Which orbitals give the best lower bound from a few operators: one Si–S π bond of silanethione with its S–Si bond stretched to 2.30 Å

Silanethione (H₂SSi, SMILES S=[SiH2]), with its S–Si bond stretched from 1.98 to 2.30 Å. We keep 2 electrons in 2 localized RHF/cc-pVDZ orbitals, and freeze the other 30. Filled in the mean field: 1 = π(S–Si). Empty: 2 = π*(S–Si).

Let a_p and b_p remove an up and a down electron from orbital p, and E_pq = a_p†a_q + b_p†b_q. Then H = Σ h_pq E_pq + ½ Σ (pq|rs) (E_pq E_rs − δ_qr E_ps) is defined by these rounded integrals, with h_pq = h_qp and (pq|rs) = (qp|rs) = (rs|pq). Any others are set to zero. That can drop small repulsion integrals, apart from their mean field, which we add to h. With that and the rounding, this H is only a model of the active space. Energies are in millihartree.
h11 = −717, h22 = −471, h12 = −67
(11|11) = 382, (11|22) = 272, (22|22) = 332
(12|12) = 65
(11|12) = 67, (22|12) = −31

E₀ is the lowest energy of this finite-basis H for N↑ = 1 up and N↓ = 1 down electrons. Write u_p = a_p†a_p and d_p = b_p†b_p for the occupations. ⟨H⟩ is linear in the moments, the expectation values of normal-ordered products, which make up the reduced density matrices (RDMs). As H is real, we can take the state to be real, so that a product and its adjoint have the same moment. We also average every state over exchanging up and down, so that ⟨d1⟩ = ⟨u1⟩ and so on. Minimizing ⟨H⟩ over all values of the moments that meet a chosen set of necessary conditions is a semidefinite program, and gives a lower bound (the variational 2-RDM method, or bootstrap).

The N-representability conditions that we impose are:
- Sum rules: ⟨(N↑ − 1)X⟩ = ⟨(N↓ − 1)X⟩ = 0, where X is 1, a_p†a_q or b_p†b_q.
- Box bounds: a product of occupations has a moment between 0 and 1, and any other moment is within ±0.5.
- ⟨A†A⟩ ≥ 0 for each single operator A that is a product of one or two creators or annihilators.
- The square O†O has ⟨O†O⟩ ≥ 0 for every real combination O of the operators in a chosen basis, so that their moment matrix ⟨A†B⟩ is positive semidefinite. It has a block for each way of changing N↑ and N↓, up to exchanging them: a†a (with b†b and 1), a†b, aa, ba, a†a†, a†b†, a and a†. Complete blocks give the P (pair), Q (hole pair) and G (particle–hole) conditions. With only two electrons, P alone would already be exact.

This H is small enough to diagonalize, so we do that first. To make a trial state, we take the main kets of the exact lowest state, and optimize and round their amplitudes. This trial state, which we don't normalize, gives an upper bound. In its kets, pq creates the singlet pair a_p†b_q† + a_q†b_p†, and pp creates a_p†b_p†.
ψ = 50|11⟩ − 9|22⟩ − 4|12⟩
Its energy is U ≈ −1063.626, and its correlation energy, counted from its first ket, is 11.6. The orbitals hold 1.93 and 0.07 electrons. By the gap we mean U minus the lower bound, and by a gain or loss a rise or fall of the lower bound. We also solve with complete blocks beforehand, and use that bound and E₀ to judge our progress and decide when to stop.

We start with an empty basis. The bound is then −1378.

A complete block is the same condition in any orbitals, but a few operators are not, and nor are the box bounds. We add up to 9 operators in these orbitals, and then start again in atom-centred orbitals that span the same space. To set that budget, we made a first run in each set of orbitals, not shown here. Each could go past 9 operators while its gap was still large, but had to stop once it had 21 or more. They added 4 and 4 respectively. We took the smallest number, but at least 9. At each step we look for single operators or small groups that would rule out the current minimizer, and shortlist them, mainly by cheap estimates that use ψ. We try each candidate by solving again, and keep the one that raises the bound most per operator. Those that we show or work through are picked afterwards: the winner, and a sample that favours large gains and violations. Choices are made before rounding, and ties or very near ties are broken arbitrarily. Gains, losses and computed bounds follow from the rounded gaps, so a very small gain or loss shows as zero. Moments, matrix entries, weights and other diagnostics are each rounded from unrounded values, so they can disagree in the last digits, or show as zero when small. Numbers are computed in floating point unless they are called proved. Proved bounds are rounded outwards, and the windows between them come from the printed numbers, as do percentages. By the minimizer we mean the optimal moments, taken near their analytic centre if they aren't unique.

The dual solution is a certificate: it writes ⟨H⟩ as the bound plus nonnegative terms, such as weighted squares. A term's slack is its value in ψ, so the slacks add up to the gap and show where the bound, or ψ, falls short. In a tight certificate, an operator's square can therefore have a large weight only if the operator nearly annihilates ψ. A certificate's split into squares isn't unique, so squares that we quote in different places can come from different splits.

Step 1. The gap is 314. We try 22 candidates, and show 10.
(a) The minimizer has ⟨a1†a2⟩ = 0.25 (−0.06 in ψ; coefficient −268 in ⟨H⟩, counting every term with this moment), ⟨a1†b2†b1a2⟩ = −0.5 (0.01 in ψ; coefficient 130 in ⟨H⟩), ⟨d1a1†a2⟩ = −0.25 (−0.08 in ψ; coefficient 268 in ⟨H⟩), ⟨u1⟩ = 1, ⟨u2⟩ = 0, ⟨u1d1⟩ = 1 and ⟨u1d2⟩ = 0. For O = a1†b1† + a1†b2† + a2†b1†,
⟨O†O⟩ = [1 − 2⟨u1⟩ + ⟨u1d1⟩] + 2[1 − ⟨u1⟩ − ⟨u2⟩ + ⟨u1d2⟩] + 4[⟨d1a1†a2⟩ − ⟨a1†a2⟩] + 2⟨a1†b2†b1a2⟩ = 0.00 + 0.00 − 2.00 − 1.00 = −3.00, against less than 0.01 in ψ.
Adding a1†b1†, a1†b2† and a2†b1† would constrain ⟨a1†b2†b1a2⟩, whose box-bound term has slack 66. They gain 261.
(b) For O = a1†b1 − a1†b2,
⟨O†O⟩ = [⟨u1⟩ − ⟨u1d1⟩] + [⟨u2⟩ − ⟨u1d2⟩] − 2[⟨a1†a2⟩ − ⟨d1a1†a2⟩] = 0.00 + 0.00 − 1.00 = −1.00, against 0.01 in ψ.
Adding a1†b1 and a1†b2 gains 196.
(c) For O = a1†b1† + a2†b1†,
⟨O†O⟩ = [1 − 2⟨u1⟩ + ⟨u1d1⟩] + [1 − ⟨u1⟩ − ⟨u2⟩ + ⟨u1d2⟩] + 2[⟨d1a1†a2⟩ − ⟨a1†a2⟩] = 0.00 + 0.00 − 1.00 = −1.00, against 0.01 in ψ.
Adding a1†b1† and a2†b1† gains 196.
Gains from other candidates: a1†a2, b1†b2 and d2 → 190; u2 and b1†b2 → 136; a1†b1, a1†b2 and a2†b2 → 261; b2a1 and b2a2 → 196; b1a2 and b2a2 → 196; a1†b1† and a1†b2† → 196; a1†b2† and a2†b1† → 65.
We keep a1†b1 and a1†b2.

Step 2. The gap is 118.4. We try 12 candidates, and show 7.
(a) The minimizer has ⟨a1†b2†b1a2⟩ = −0.5 (0.01 in ψ; coefficient 130 in ⟨H⟩), ⟨u1⟩ = 1, ⟨u2⟩ = 0, ⟨u1d1⟩ = 1 and ⟨u2d2⟩ = 0. For O = a1†b1 − a2†b2,
⟨O†O⟩ = [⟨u1⟩ − ⟨u1d1⟩] + [⟨u2⟩ − ⟨u2d2⟩] + 2⟨a1†b2†b1a2⟩ = 0.00 + 0.00 − 1.00 = −1.00, against 0.02 in ψ.
Adding a2†b2 would constrain ⟨a1†b2†b1a2⟩, whose box-bound term has slack 66. It gains 65.0.
(b) The minimizer has ⟨a1†b1†b2a2⟩ = −0.5 (−0.17 in ψ; coefficient 130 in ⟨H⟩) and ⟨u1u2⟩ = 0. For O = a1†a2 + 0.4 b2†b1,
⟨O†O⟩ = [⟨u2⟩ − ⟨u1u2⟩] + 0.16[⟨u1⟩ − ⟨u1u2⟩] + 0.8⟨a1†b1†b2a2⟩ = 0.00 + 0.16 − 0.40 = −0.24, against 0.053 in ψ.
Adding a1†a2 and b2†b1 would constrain ⟨a1†b1†b2a2⟩, whose box-bound term has slack 43. They gain 39.9.
Gains from other candidates: a1†a2 and b1†b2 → 65.0; a1†a2, b1†b2 and b2†b1 → 100.5; a2†a1 and b1†b2 → 39.9; a2†b1 → 52.1; b2a1 and b1a2 → 65.0.
We keep a2†b2, which flips the spin in π*(S–Si).

Step 3. The gap is 53.4. We try 5 candidates.
(a) The minimizer has ⟨a1†b1†b2a2⟩ = −0.5 (−0.17 in ψ; coefficient 130 in ⟨H⟩), ⟨u1⟩ = 1, ⟨u2⟩ = 0, ⟨u1d1⟩ = 1 and ⟨u2d2⟩ = 0. For O = a1†b1† + 0.4 a2†b2†,
⟨O†O⟩ = [1 − 2⟨u1⟩ + ⟨u1d1⟩] + 0.16[1 − 2⟨u2⟩ + ⟨u2d2⟩] + 0.8⟨a1†b1†b2a2⟩ = 0.00 + 0.16 − 0.40 = −0.24, against 0.046 in ψ.
Adding a1†b1† and a2†b2† would constrain ⟨a1†b1†b2a2⟩, whose box-bound term has slack 43. They gain 53.4.
(b) The minimizer has ⟨u1d2⟩ = 0. For O = a1†b2 − 0.4 a2†b1,
⟨O†O⟩ = [⟨u2⟩ − ⟨u1d2⟩] + 0.16[⟨u1⟩ − ⟨u1d2⟩] + 0.8⟨a1†b1†b2a2⟩ = 0.00 + 0.16 − 0.40 = −0.24, against 0.046 in ψ.
Adding a2†b1 would constrain ⟨a1†b1†b2a2⟩, whose box-bound term has slack 43. It gains 53.4.
(c) For O = b2a2 + 0.4 b1a1,
⟨O†O⟩ = ⟨u2d2⟩ + 0.16⟨u1d1⟩ + 0.8⟨a1†b1†b2a2⟩ = 0.00 + 0.16 − 0.40 = −0.24, against 0.046 in ψ.
Adding b1a1 and b2a2 would constrain ⟨a1†b1†b2a2⟩, whose box-bound term has slack 43. They gain 53.4.
Gains from other candidates: a1†a2 and b2†b1 → 39.8; a2†a1 and b1†b2 → 39.8.
We keep a2†b1, which moves an electron from π(S–Si) to π*(S–Si) and flips its spin. To see why a1†b2 and a2†b1 go together, note that a1†b2|22⟩ = −a2†b1|11⟩. These kets have amplitudes −9 and 50 in ψ, so they cancel in a1†b2 − 0.18 a2†b1. Its square averages to 0 in ψ, against 0.031 for a1†b2 alone. The new certificate has a2†b1 in the square of a1†b2 − 0.18 a2†b1, with weight 363, and its cross terms with a2†b1 supply all of the coefficient 130 of ⟨a1†b1†b2a2⟩ in ⟨H⟩.

With 4 operators added, the bound is −1063.630 and the gap is 0.004. We stop here, because little is left to gain in this way.

For a proof in whole numbers, we take the conditions that we chose, and leave out operators or split blocks wherever that loses little. We then search for whole numbers near their sum-of-squares certificate for 20⟨H⟩, by lattice reduction and simulated annealing, having found nothing good enough for 10⟨H⟩. Each Gram matrix Z below is given by its lower triangle. It is positive semidefinite, since in Gaussian elimination every pivot is positive, and so Σ Z_AB ⟨A†B⟩ ≥ 0.

a1†b2: 9073
a1†b1: −1960 2944
a2†b2: 1960 −1300 2943
a2†b1: −1300 0 0 233
Pivots: 9073, 2521, 2215, 0.30

Sum rules: (N↑ − 1)(−21273 − 39623 u1 + 10584 d1 + 1440 b1†b2 + 9583 d2)
Subtract the averages of all these from 20⟨H⟩. For example, these coefficients of 20⟨H⟩ split as follows:
⟨u1⟩: −28680 = 3177 (a†b) − 31857 (sum rules)
⟨a1†a2⟩: −5360 = −3920 (a†b) − 1440 (sum rules)
⟨u2⟩: −18840 = 12016 (a†b) − 30856 (sum rules)
⟨u1d1⟩: 7640 = −2944 (a†b) + 10584 (sum rules)
⟨d1a1†a2⟩: 5360 = 3920 (a†b) + 1440 (sum rules)
⟨u1d2⟩: 10880 = −9306 (a†b) + 20167 (sum rules) + 19 (remainder)
⟨a1†b2†b1a2⟩: 2600 = 2600 (a†b)
⟨a1†b1†b2a2⟩: 2600 = 2600 (a†b)
⟨d2a1†a2⟩: −2480 = −3920 (a†b) + 1440 (sum rules)
⟨u2d2⟩: 6640 = −2943 (a†b) + 9583 (sum rules)
The remainder is −21273 + 47903⟨u1u2⟩ + 19⟨u1d2⟩, which by the box bounds is at least −21273.
So E₀ ≥ −21273/20. The computed bound was −1063.630, so this shorter proof gives up 0.020.

With the trial state, we have proved −1063.650 ≤ E₀ ≤ −1063.625, a window of 0.025, or 0.22% of ψ's correlation energy. Our earlier diagonalization gave E₀ ≈ −1063.630, so the lower bound is off by 0.020 and the upper by 0.005.

Now take atom-centred orbitals. In terms of the first set of orbitals χ, they are:
1 = p(S) ≈ 0.90χ1 + 0.44χ2
2 = p(Si) ≈ 0.44χ1 − 0.90χ2
The integrals are rounded afresh, so E₀ may change a little:
h11 = −722, h22 = −465, h12 = −56
(11|11) = 463, (11|22) = 210, (22|22) = 375
(12|12) = 3
(22|12) = −2

As before, we first diagonalize H, solve with complete blocks, and make a trial state:
ψ = 50|11⟩ + 37|12⟩ + 8|22⟩
Its energy is U ≈ −1062.902. The orbitals hold 1.46 and 0.54 electrons.

With the same starting basis, the bound is −1103.0.

In tables, O combines the new operators, and perhaps some already in the basis, so that its square has a negative average at the minimizer.

Step 1. The gap is 40.1. We try 22 candidates, and show 6.
Terms with most slack, taking at most one from each block: 224(0.5 − ⟨a1†a2⟩) has 21; 6.0(0.5 + ⟨a1†b2†b1a2⟩) has 5.
The off-diagonal moments that lower the minimizer's energy most, relative to ψ, are ⟨a1†a2⟩ = 0.5 (0.40 in ψ; coefficient −224 in ⟨H⟩), ⟨a1†b2†b1a2⟩ = −0.5 (0.26 in ψ; coefficient 6 in ⟨H⟩), ⟨d2a1†a2⟩ = 0.5 (0.06 in ψ; coefficient −8 in ⟨H⟩) and ⟨a1†b1†b2a2⟩ = −0.5 (0.08 in ψ; coefficient 6 in ⟨H⟩).
add | O | ⟨O†O⟩ | in ψ | gain
a2†a1, u2, b1†b2 | u2 − b1†b2 − 0.6 a2†a1 | −1.8 | 0.30 | 10.0
a1†b1, a1†b2, a2†b1 | a1†b2 − 0.9 a1†b1 − 0.3 a2†b1 | −1.1 | 0.02 | 35.5
b2a1, b1a2, b2a2 | b2a1 + b1a2 − b2a2 | −3.0 | 0.82 | 7.0
a1†b1†, a1†b2†, a2†b1† | a1†b1† + a1†b2† + a2†b1† | −3.0 | 0.82 | 7.0
a1†b1†, a1†b2†, a2†b2† | a1†b1† + 0.9 a1†b2† + 0.3 a2†b2† | −1.1 | 0.02 | 35.5
a1†b1†, a2†b2† | a1†b1† + 0.4 a2†b2† | −0.24 | 0.15 | 3.0
We keep a1†b1, a1†b2 and a2†b1. The operator a2†b1 + 1.7 a1†b1 puts an electron into the bonding combination of p(Si) and p(S), φ2 + 1.7φ1 (where φ_p is orbital p), which already holds 0.97 up electrons. So its square averages to only 0.031 in ψ, against 0.47 for a2†b1 alone. The new certificate has a2†b1 in the square of a1†b1 + 0.75 a2†b1 − 0.03 a1†b2, with weight 150, and its cross terms with a2†b1 supply all of the coefficient 6 of ⟨a1†b1†b2a2⟩ in ⟨H⟩.

Step 2. The gap is 4.56. We try 11 candidates, and show 7.
Terms with most slack: 6.0(0.5 + ⟨a1†b2†b1a2⟩) has 4.5.
Off the diagonal, the energy is lowered most by ⟨a1†b2†b1a2⟩ = −0.5 (0.26 in ψ; coefficient 6 in ⟨H⟩) and ⟨a1†a2⟩ = 0.4059 (0.4048 in ψ; coefficient −224 in ⟨H⟩).
add | O | ⟨O†O⟩ | in ψ | gain
u1, a1†a2, b1†b2 | a1†a2 + b1†b2 − 0.6 u1 | −1.1 | 0.42 | 3.74
a1†a2, b1†b2 | a1†a2 + b1†b2 | −0.45 | 1.1 | 1.34
a2†b2 | a1†b1 − a2†b2 + 0.7 a2†b1 | −1.2 | 0.29 | 4.56
b1a1, b2a1, b1a2 | b2a1 + b1a2 − 0.7 b1a1 | −1.2 | 0.29 | 4.56
b2a1, b1a2 | b2a1 + b1a2 | −0.48 | 1.0 | 1.42
a1†b1†, a1†b2†, a2†b1† | a1†b2† + a2†b1† + 0.4 a1†b1† | −0.57 | 0.95 | 4.56
a1†b2†, a2†b1†, a2†b2† | a1†b2† + a2†b1† + 0.7 a2†b2† | −1.2 | 0.29 | 4.56
We keep a2†b2, which flips the spin in p(Si). The operator a2†b2 − 0.6 a2†b1 takes an electron from the antibonding combination of p(Si) and p(S), φ2 − 0.6φ1, which holds only 0.03 down electrons. So its square averages to only 0.0092 in ψ, against 0.26 for a2†b2 alone. The new certificate has a2†b2 in the square of a2†b2 + 0.68 a1†b2 − 0.65 a2†b1 − 0.03 a1†b1, with weight 86, and its cross terms with a2†b2 supply −112 of the coefficient −224 of ⟨a1†a2⟩ in ⟨H⟩.

With 4 operators added, the bound is −1062.906 and the gap is 0.004. We stop here, because little is left to gain in this way.

For a proof in whole numbers, we take the conditions that we chose, and leave out operators or split blocks wherever that loses little. We then search for whole numbers near their sum-of-squares certificate for 20⟨H⟩, by lattice reduction and simulated annealing, having found nothing good enough for 10⟨H⟩. Each Gram matrix Z below is given by its lower triangle. It is positive semidefinite, since in Gaussian elimination every pivot is positive, and so Σ Z_AB ⟨A†B⟩ ≥ 0.

a1†b2: 10159
a2†b2: 1158 1720
a1†b1: −1162 −60 1718
a2†b1: −60 −1123 1117 1639
Pivots: 10159, 1588, 1582, 1.9

Sum rules: (N↑ − 1)(−21259 − 11501 u1 + 10978 d1 − 90 b1†b2 + 9220 d2)
Subtract the averages of all these from 20⟨H⟩. For example, these coefficients of 20⟨H⟩ split as follows:
⟨u1⟩: −28880 = 3357 (a†b) − 32237 (sum rules)
⟨a1†a2⟩: −4480 = −4570 (a†b) + 90 (sum rules)
⟨u2⟩: −18600 = 11879 (a†b) − 30479 (sum rules)
⟨u1d1⟩: 9260 = −1718 (a†b) + 10978 (sum rules)
⟨a1†b2†b1a2⟩: 120 = 120 (a†b)
⟨a1†b1†b2a2⟩: 120 = 120 (a†b)
⟨d2a1†a2⟩: −160 = −70 (a†b) − 90 (sum rules)
The remainder is −21259 + 19781⟨u1u2⟩, which by the box bounds is at least −21259.
So E₀ ≥ −21259/20. The computed bound was −1062.906, so this shorter proof gives up 0.044.

With the trial state, we have proved −1062.950 ≤ E₀ ≤ −1062.901, a window of 0.049. Our earlier diagonalization gave E₀ ≈ −1062.905, so the lower bound is off by 0.045 and the upper by 0.004.

Each set of orbitals has its own trial state, and complete blocks would leave them gaps of 0.004 and 0.004. So to compare them, we give how far each gap is above that:
operators added, at most | localized orbitals | atom-centred orbitals
0 | 314 | 40.1
1 | 314 | 40.1
2 | 118.4 | 40.1
3 | 53.4 | 4.56
4 | 0.000 | 0.000